Branching on symmetry in a 2-RDM bound: 6 electrons in 6 orbitals of triplet tetramethyleneethane with its C2–C4 bond stretched to 2.70 Å

Triplet tetramethyleneethane (C₆H₈, SMILES C=C([CH2])C(=C)[CH2], with its heavy atoms numbered from the left), with its C2–C4 bond stretched from 1.49 to 2.70 Å. Bond lengths in Å: C4–C5, C4–C6 1.38. We keep 6 electrons in 6 delocalized ROHF/6-31G orbitals of the triplet, named by their main parts, and freeze the other 38. Filled in the mean field: 1 = π(C5–C4–C6), 2 = σ(C2–C4). Half filled: 3 = [p(C1) − p(C3)] + [p(C5) − p(C6)], 4 = [p(C1) − p(C3)] − [p(C5) − p(C6)]. Empty: 5 = σ*(C2–C4), 6 = π*(C5–C4–C6).

H = Σ h_pq E_pq + ½ Σ (pq|rs)(E_pq E_rs − δ_qr E_ps), where E_pq = a_p†a_q + b_p†b_q, and a and b annihilate up and down electrons. Our bounds are for this finite model, defined by these rounded integrals, with h_pq = h_qp, (pq|rs) = (qp|rs) = (rs|pq) and all others zero. All energies are in millihartree.
h11 = −1814, h22 = −1819, h33 = −1284, h44 = −1284, h55 = −1631, h66 = −1483, h16 = 211, h24 = 1, h25 = 191, h34 = 168, h45 = −3
(11|11) = 400, (11|22) = 289, (11|33) = 239, (11|44) = 239, (11|55) = 305, (11|66) = 418, (22|22) = 444, (22|33) = 222, (22|44) = 222, (22|55) = 447, (22|66) = 309, (33|33) = 248, (33|44) = 248, (33|55) = 231, (33|66) = 246, (44|44) = 248, (44|55) = 231, (44|66) = 246, (55|55) = 482, (55|66) = 333, (66|66) = 457
(12|12) = 10, (13|13) = 49, (14|14) = 49, (15|15) = 9, (16|16) = 99, (23|23) = 1, (24|24) = 1, (25|25) = 166, (26|26) = 15, (34|34) = 130, (35|35) = 1, (36|36) = 47, (45|45) = 1, (46|46) = 48, (56|56) = 15
(11|16) = −51, (11|24) = −1, (11|25) = −100, (11|34) = −109, (22|16) = −74, (22|45) = 1, (33|16) = 12, (44|16) = 12, (55|16) = −84, (55|45) = 1, (66|16) = −64, (66|24) = −1, (66|25) = −117, (66|34) = −114
(12|15) = −9, (12|26) = −11, (12|56) = 11, (13|14) = −49, (13|36) = 46, (13|46) = −46, (14|36) = −46, (14|46) = 46, (14|56) = −1, (15|26) = 10, (15|56) = −11, (16|25) = 47, (16|34) = −25, (16|45) = −1, (24|25) = 1, (25|34) = 59, (26|56) = −14, (34|35) = −1, (36|46) = −47

We want a narrow window on the energy E of the lowest triplet. Does symmetry help more than further positivity conditions? The variational 2-RDM (two-electron reduced density matrix) lower bound, or bootstrap, is a semidefinite program. Its unknowns are the one- and two-body moments (expectation values), and it minimizes ⟨H⟩ under conditions that the true state meets. The moments that it finds, the minimizer, need not be those of any state. They can be taken real, and averaged over spin rotations and the changes of orbitals' signs that leave H unchanged. For an open shell, averaging over rotations makes the program smaller but the bound weaker. We start with the sum rules ⟨N⟩ = 6, ⟨E_pq N⟩ = 6⟨E_pq⟩ and ⟨S²⟩ = 2, and with ⟨O†O⟩ ≥ 0 for every O that removes two electrons (the P condition), adds two (Q) or moves one (G). Our plan from the start is to branch on a symmetry. In the first step we compare that with some cheap conditions, and then we set a target for the gap. At each later step we try further conditions, going on to larger ones, up to a limit, if none gains much. We shortlist them by their results, and from that list keep the cheapest that meets the target, or else the cheapest that gains at least two thirds as much as the best.

For orbital 1, say, α1 = a1†a1, β1 = b1†b1, α1′ = 1 − α1, n1 = E11, m1 = 2 − n1, q1 = n1 − 1, S1 is its spin, and z1, s1 and d1 project on zero, single and double occupation. A configuration lists the number of electrons in each orbital. The upper bound comes from a trial state, here the lowest triplet eigenvector, at −6086.465. Its main configurations, with their weights rounded down, are 221100 85.0%, 201120 6.9%, 121101 3.2%, 021102 1.7%, 120201 0.82%, 122001 0.82%. Numbers are computed in floating point unless they are called proved. Proved bounds are rounded outwards. Unproved energies and gains can be off by 1 in their last digit, as we round them so that they add up. Working uses the printed numbers, an expectation value given without working uses the unrounded moments, and a 0 may be a small number rounded.

Step 1. P, Q and G give −6097.176, which leaves a gap of 10.711. We show a few of the moments, rounded, in units of 10⁻⁴. We mostly pick ones that differ a lot from the trial state's, or that a test below depends on.
moment | meaning | trial state | minimizer
z1 | π(C5–C4–C6) empty | 191 | 464
S1·S4 | spin correlation of π(C5–C4–C6) and orbital 4 | −75 | −204
S2·S4 | spin correlation of σ(C2–C4) and orbital 4 | −8 | 210
S3·S5 | spin correlation of orbital 3 and σ*(C2–C4) | −4 | 216
S4·S5 | spin correlation of orbital 4 and σ*(C2–C4) | −4 | 181
E61 | an electron from π(C5–C4–C6) to π*(C5–C4–C6) | −76 | −84
E61E52 | electrons from π(C5–C4–C6) to π*(C5–C4–C6) and from σ(C2–C4) to σ*(C2–C4) | −930 | −1620
Against the trial state, the minimizer changes the terms of H that move no electrons by +13.44. Among the others, it saves most on moving an electron from π(C5–C4–C6) to π*(C5–C4–C6) (−7.55), then two electrons from π(C5–C4–C6) and σ(C2–C4) to σ*(C2–C4) and π*(C5–C4–C6) (−6.68), then a pair from π(C5–C4–C6) to π*(C5–C4–C6) (−2.81).

To find the numbered tests, we scan thousands of simple inequalities at the minimizer, and pick a few that it breaks, favouring short ones with a large estimated gain. For contrast, we sometimes add one that it meets.

(1) X = β1′ + α4 − α1′ takes integer values, so X(X − 1) ≥ 0.
⟨½X(X − 1)⟩ = ⟨α1′ − α1′β1′ − α1′α4 + β1′α4⟩ = 488 − 464 − 379 + 242 = −113, which is impossible. The trial state gives 246. Mixing in 113/359 ≈ 31% of the trial state would repair it, so alone it can close at most that much of the gap.

Erdahl's T1 condition is ⟨O†O + OO†⟩ ≥ 0 for any sum O of products of three annihilators. The three-body terms cancel. T2 is like T1, but for products of a creator followed by two annihilators. Braces limit O to some orbitals. Three sets in braces give the orbitals for each of O's three factors. Doublet or quartet limits O to that spin. We can ask that a few orbitals have a positive reduced density matrix, with only the electron numbers and spins that the other orbitals can complete. Its higher moments are new unknowns, shared with any other condition on those orbitals.
A condition's cost is its number of Lagrange multipliers: one for an equation or inequality, and r(r + 1)/2 for each spin block with r rows, which makes 2034 for P, Q and G. Its least eigenvalue is that of its matrix at the current minimizer, in the moments' units, with a row for each distinct product of operators. Its gain is the rise in the bound when we add it and solve again. A density matrix has a row for each allowed state. Higher moments are chosen to make the least eigenvalue as large as possible, even where kept conditions share them.
To search for good orbitals for a type of condition, we estimate the gains of many choices, solve with up to three of the most promising, and list the best. Other candidates may just take the orbitals of a numbered test. In all we solve with 11 conditions, and list 6.
condition | cost | least eigenvalue | gain
(1) alone | 1 | – | 0.086
(1) for every choice of orbitals | 30 | – | 0.349
density matrix of {3,4,6} | 103 | −27 | 1.904
T2 on {1,6}†{1,6}{3,4} | 172 | −376 | 4.824
quartet T1 | 210 | −301 | 4.316
T1 on {1,3,4,6} | 220 | −299 | 6.236

Now consider symmetry. Every term of H changes the number of electrons in {1,6} by an even amount, so an eigenstate can be taken to have a definite parity there, which is that of the number of singly occupied orbitals.
{1,6} is even in the trial state, which requires s1 − s6 = 0. The minimizer has ⟨s1 − s6⟩ = 48 − 94 = −46, which shows that it mixes in the other parity.

We can add the density matrix of such a set with both parities, or branch: solve once with only its even states and once with only its odd ones, and take the lower of the two bounds.
orbitals | both parities | even | odd | gain
{1,6} | −6095.935 | −6095.494 | −5962.728 | 1.682
As planned, we branch on {1,6}, which gains less than the best of the conditions above, even though we put a low cap on their cost. The density matrix with both parities already gives 1.241 of that gain. Adding all of T1 instead would gain 8.777 at a cost of 2695. The odd branch is already above the trial state, so only the even one needs more work, and its gap is 9.029. We set a target of 0.7. From now on, a density matrix keeps only the states that can occur in that branch.

Step 2.
moment | meaning | trial state | minimizer
d6 | π*(C5–C4–C6) doubly occupied | 192 | 395
z2 | σ(C2–C4) empty | 758 | 811
S2·S3 | spin correlation of σ(C2–C4) and orbital 3 | −8 | 129
S2·S4 | spin correlation of σ(C2–C4) and orbital 4 | −8 | 149
E61E52 | electrons from π(C5–C4–C6) to π*(C5–C4–C6) and from σ(C2–C4) to σ*(C2–C4) | −930 | −1859

The negative eigenvalues of the whole T1 matrix, over spin orbitals, add up to −4234 in those units, with most weight on products of the orbitals 146 (12%), 136 (12%), 245 (11%) and 235 (10%). Those of T2 add up to −17332, led by 6†16 (5%), 1†16 (5%), 1†13 (4%) and 6†36 (4%).

(2) This tests the amplitude for moving an electron from orbital 3 to orbital 4 with the T2 operators u = b6†a3a6, v = b6†a4a6 and w = b1†a1a4, writing (u,v) for ⟨u†v + vu†⟩.
(u,u) = ⟨α3α6β6′ + α3′α6′β6⟩ = ⟨β6 + α3α6 − α3β6 − α6β6⟩ = 491 + 185 − 279 − 395 = 2
(v,v) = ⟨α4α6β6′ + α4′α6′β6⟩ = ⟨β6 + α4α6 − α4β6 − α6β6⟩ = 491 + 240 − 316 − 395 = 20
(w,w) = ⟨α1β1′α4 + α1′β1α4′⟩ = ⟨α1′ − α1′β1′ − α1′α4 + β1′α4⟩ = 491 − 396 − 323 + 237 = 9
(u,v) = ⟨a4†a3α6 − a4†a3β6⟩ = 65 − (−59) = 124
(u,w) = 0
(v,w) = ⟨a1†b6†b1a6⟩ = −32
For O = 3u − 3v − w, (O,O) = 9(2) + 9(20) + 9 − 18(124) − 6(0) + 6(−32) = −2217, which is impossible. The trial state gives 1749. So alone it can close at most 2217/3966 ≈ 56% of the gap.

(3) W = S1·S2 − 2 S2·S6 vanishes unless σ(C2–C4) has an unpaired electron. If only orbital 1 has one too, W ≥ −¾, and if only 6 has, W ≥ −½. If both have, W is −¼ in the quartet and ¼ ± ½√7 in the doublets. So, rounding down, W ≥ −(9/8) s2.
⟨(9/8) s2 + S1·S2 − 2 S2·S6⟩ = (9/8)(53) + (−34) − 2(40) ≈ −54, which is impossible. The trial state gives 23.

T2′ extends T2 by letting each of its two squares add its own single annihilators, on any of the same orbitals, to O.
We solve with 11 conditions, and list 8.
condition | cost | least eigenvalue | gain
(2) alone | 1 | – | 1.016
density matrix of {1,2,6} | 35 | −32 | 0.706
T1 on {1}{3,6}{3,4,6} | 42 | −135 | 2.471
T2 on {1,6}†{1,6}{3,4} | 172 | −247 | 3.169
quartet T1 | 210 | −140 | 2.690
T1 on {1,3,4,6} | 220 | −135 | 4.616
density matrices of {1,2,6}, {2,5,6} and {3,4,6} | 241 | −32 | 1.857
T2′ on {1,6}†{1,6}{3,4} | 336 | −247 | 3.588
We keep T2 on {1,6}†{1,6}{3,4}, and the gap falls to 5.860.

Step 3.
moment | meaning | trial state | minimizer
d5 | σ*(C2–C4) doubly occupied | 758 | 793
S2·S3 | spin correlation of σ(C2–C4) and orbital 3 | −8 | 111
S2·S4 | spin correlation of σ(C2–C4) and orbital 4 | −8 | 111
S5·S6 | spin correlation of σ*(C2–C4) and π*(C5–C4–C6) | −39 | −127
E61E52 | electrons from π(C5–C4–C6) to π*(C5–C4–C6) and from σ(C2–C4) to σ*(C2–C4) | −930 | −1561

The negative eigenvalues of T1 add up to −3132, led by 235 (15%), 245 (14%), 256 (11%) and 125 (5%). Those of T2 add up to −10997, led by 2†25 (5%), 5†35 (5%), 5†45 (4%) and 1†25 (4%).

(4) The spin of π*(C5–C4–C6) can couple to σ*(C2–C4) only while that holds one electron, and S5·S6 is −¾ in a singlet and ¼ in a triplet. So S5·S6 ≥ −¾ s5.
⟨¾ s5 + S5·S6⟩ = ¾(75) + (−127) ≈ −71, which is impossible. The trial state gives 11.7.

(5) W = 3 S5·S6 − S1·S5 vanishes unless σ*(C2–C4) has an unpaired electron. If only orbital 6 has one too, W ≥ −9/4, and if only 1 has, W ≥ −¼. If both have, W is ½ in the quartet and −½ ± ½√13 in the doublets. So, rounding down, W ≥ −(19/8) s5.
⟨(19/8) s5 + 3 S5·S6 − S1·S5⟩ = (19/8)(75) + 3(−127) − 23 ≈ −226, which is impossible. The trial state gives 37.

We solve with 10 conditions, and list 6.
condition | cost | least eigenvalue | gain
(5) alone | 1 | – | 0.122
(4) for every choice of orbitals | 30 | – | 0.148
density matrix of {1,5,6} | 35 | −12 | 0.369
quartet T1 | 210 | −44 | 0.187
T2 on {1,2,6}†{2,5}{2,5,6} | 345 | −100 | 1.451
T1 on {2,6}{1,2,5}{1,4,6} | 396 | −133 | 1.293
The last addition has cut the gain of quartet T1 from 2.690 to 0.187. We keep T2 on {1,2,6}†{2,5}{2,5,6}, and the gap falls to 4.409.

Step 4.
moment | meaning | trial state | minimizer
s3 | orbital 3 singly occupied | 9817 | 8941
s4 | orbital 4 singly occupied | 9816 | 8841
S2·S3 | spin correlation of σ(C2–C4) and orbital 3 | −8 | 253
S2·S4 | spin correlation of σ(C2–C4) and orbital 4 | −8 | 219
E43² | a pair from orbital 3 to orbital 4 | −183 | −1091
Against the trial state, the minimizer changes the terms of H that move no electrons by +16.56. Among the others, it saves most on moving a pair from orbital 3 to orbital 4 (−11.80), then two electrons from π(C5–C4–C6) and σ(C2–C4) to σ*(C2–C4) and π*(C5–C4–C6) (−5.59).

The negative eigenvalues of T1 add up to −2539, led by 245 (28%), 235 (27%), 136 (5%) and 334 (4%). Those of T2 add up to −8354, led by 3†25 (9%), 5†35 (9%), 5†45 (9%) and 2†23 (8%).

(6) While σ(C2–C4) holds one electron, the other orbitals have spin ½ or 3/2, to make 1 in all. Then S2·S = ½(S² + S2² − (S − S2)²) is 1 or −½. So S2·S ≤ s2.
⟨S2·S⟩ = ⟨¾ s2 + S1·S2 + S2·S3 + S2·S4 + S2·S5 + S2·S6⟩ = ¾(149) + (−98) + 253 + 219 + (−10) + 8 ≈ 484
⟨s2 − S2·S⟩ = 149 − 484 = −335, which is impossible. The trial state gives 70. So alone it can close at most 335/405 ≈ 83% of the gap.

We solve with 20 conditions, and list 12.
condition | cost | least eigenvalue | gain
(6) alone | 1 | – | 0.059
(6) for every choice of orbitals | 6 | – | 0.098
T2 on {3,4,5}†{5}{2,6} | 99 | −486 | 0.191
T2′ on {3,4}†{5}{2,4} | 146 | −486 | 0.167
T1 on {2}{4,5,6}{1,2,3,5} | 246 | −490 | 0.327
T2′ on {3,4,5}†{5}{2,6} | 274 | −486 | 0.197
T1 on {2,6}{1,2,5}{1,4,6} | 396 | −297 | 0.448
density matrices of {1,2,5,6} and {2,3,4,5} | 602 | −43 | 1.912
T2′ on {3,4,5} | 606 | −467 | 0.118
T1 on {1,2,4,5,6} | 875 | −337 | 0.687
quartet T2 on {1,5,6}†{1,3,4,5,6}{2,3,4,5,6} | 1035 | −29 | 0.468
T2 on {1,3,4,5,6}†{5}{1,2,4,5,6} | 1245 | −491 | 0.347
We keep the density matrices of {1,2,5,6} and {2,3,4,5}, and the gap falls to 2.497.

Step 5.
moment | meaning | trial state | minimizer
q3 | excess electrons in orbital 3 | 0 | −35
q4 | excess electrons in orbital 4 | 0 | 35
m1n6 | holes in π(C5–C4–C6) times electrons in π*(C5–C4–C6) | 1354 | 1522
E61² | a pair from π(C5–C4–C6) to π*(C5–C4–C6) | −2650 | −2977
E41E56 | electrons from π(C5–C4–C6) to orbital 4 and from π*(C5–C4–C6) to σ*(C2–C4) | 2 | 289

The negative eigenvalues of T1 add up to −921, led by 136 (15%), 146 (14%), 126 (13%) and 245 (12%). Those of T2 add up to −2515, led by 4†16 (9%), 5†16 (8%), 3†16 (7%) and 6†46 (5%).

(7) An orbital that is empty or doubly occupied acts as a spin ½ (Anderson's pseudospin), which adding a pair flips. W = ¼[(n1 − 1)(n3 − 1) − (E13² + E31²)] is a product of the pseudospins of π(C5–C4–C6) and orbital 3. It is ¼ or −¾ if neither is singly occupied, and otherwise 0. So W ≤ ¼(1 − s3).
⟨¼(1 − s3) − W⟩ = ⟨¼ − ¼ q3 − ¼ s3 + ¼ m1q3 + ½ E31²⟩ = 2500 − ¼(−35) − ¼(9818) + ¼(−67) + ½(−29) = 23, so it holds. The trial state gives 46.

(8) This tests the amplitude for moving two electrons from π(C5–C4–C6) and π*(C5–C4–C6) to orbital 4 and σ*(C2–C4) with the T2 operators u = b5†b1a6, v = b5†b4a5, w = b5†a1b6 and x = b2†a1b1.
(u,u) = ⟨β1β5′α6 + β1′β5α6′⟩ = ⟨α6 + β1′β5 − β1′α6 − β5α6⟩ = 516 + 67 − 413 − 92 = 78
(v,v) = ⟨β4α5β5′ + β4′α5′β5⟩ = ⟨β5 + β4α5 − β4β5 − α5β5⟩ = 801 + 401 − 409 − 750 = 43
(w,w) = ⟨α1β5′β6 + α1′β5β6′⟩ = ⟨β6 + α1′β5 − α1′β6 − β5β6⟩ = 516 + 73 − 413 − 48 = 128
(x,x) = ⟨α1β1β2′ + α1′β1′β2⟩ = ⟨β2′ + α1′β1′ − α1′β2′ − β1′β2′⟩ = 802 + 247 − 91 − 49 = 909
(u,v) = ⟨a5†b4†b1a6⟩ = 79
(u,w) = ⟨−a1†b6†b1a6⟩ = 65
(u,x) = ⟨a6†b2†b5a1⟩ = 34
(v,w) = ⟨−a5†b4†b6a1⟩ = −14
(v,x) = 0
(w,x) = ⟨b2†b6†b5b1⟩ = −211
For O = 4u − 4v − 3w − x, (O,O) = 16(78) + 16(43) + 9(128) + 909 − 32(79) − 24(65) − 8(34) + 24(−14) + 8(0) + 6(−211) = −1965, which is impossible. The trial state gives 883.

We solve with 8 conditions, and list 6.
condition | cost | least eigenvalue | gain
(8) with any coefficients | 10 | −47 | 0.024
(7) for every choice of orbitals | 30 | – | 0.000
density matrices of {1,3,4}, {1,3,6}, {1,4,6} and {3,4,6} | 276 | −4.1 | 0.040
T2 on {2,5}†{1,4}{1,5,6} | 308 | −65 | 0.027
T2′ on {1,6}†{1,3,6}{1,4,6} | 744 | −33 | 0.348
T1 on {1,3,4,5,6} | 875 | −107 | 1.136
We keep T1 on {1,3,4,5,6}, and the gap falls to 1.361.

Step 6.
moment | meaning | trial state | minimizer
S2·S3 | spin correlation of σ(C2–C4) and orbital 3 | −8 | 12
S2·S4 | spin correlation of σ(C2–C4) and orbital 4 | −8 | 12
S5·S6 | spin correlation of σ*(C2–C4) and π*(C5–C4–C6) | −39 | −64
E61 | an electron from π(C5–C4–C6) to π*(C5–C4–C6) | −76 | −79
E61² | a pair from π(C5–C4–C6) to π*(C5–C4–C6) | −2650 | −2793

The negative eigenvalues of T2 add up to −450, led by 6†46 (11%), 6†36 (11%), 1†14 (8%) and 1†13 (7%).

We solve with 4 conditions, and list 3.
condition | cost | least eigenvalue | gain
T2′ on {1,6}†{1,3,6}{1,4,6} | 744 | 0 | 0.000
T2′ on {1,5,6}†{1,5,6}{3,4,5} | 2191 | −19 | 0.592
T2 on {1,5,6}†{1,3,4}{3,4,5,6} | 2208 | −19 | 0.556
We keep T2′ on {1,5,6}†{1,5,6}{3,4,5}, and the gap falls to 0.769.

We stop here, at our limit of six steps.

The bound falls short of the target. Without branching, the same additions and the density matrix of {1,6} with both parities would leave 0.775. For comparison, the even branch would leave 1.930 with all of T1 at a cost of 2695, or 0.288 with all of T2′ at a cost of 30201.

For the member of the multiplet with Sz = S, which S₊ annihilates, instead of the average over rotations, P, Q and G alone would cost 5772 and leave an energy gap of 3.396.

For the conditions that we kept, the Lagrange multipliers write H as a constant plus terms with nonnegative expectation values (a sum-of-squares certificate, too long to print). Rounding them and the trial state, checking in exact arithmetic and rounding the result outwards proves that the odd branch is at least −5962.728, and that −6087.234 ≤ E ≤ −6086.464.
Evaluating the certificate in the trial state shows where the remaining gap is, rounded so as to add up: 0.001 in P, 0.003 in Q, 0.045 in G, 0.176 in the density matrices of {1,2,5,6} and {2,3,4,5}, 0.104 in T1 on {1,3,4,5,6} and 0.440 in T2′ on {1,5,6}†{1,5,6}{3,4,5}. The other conditions have under 0.001 each.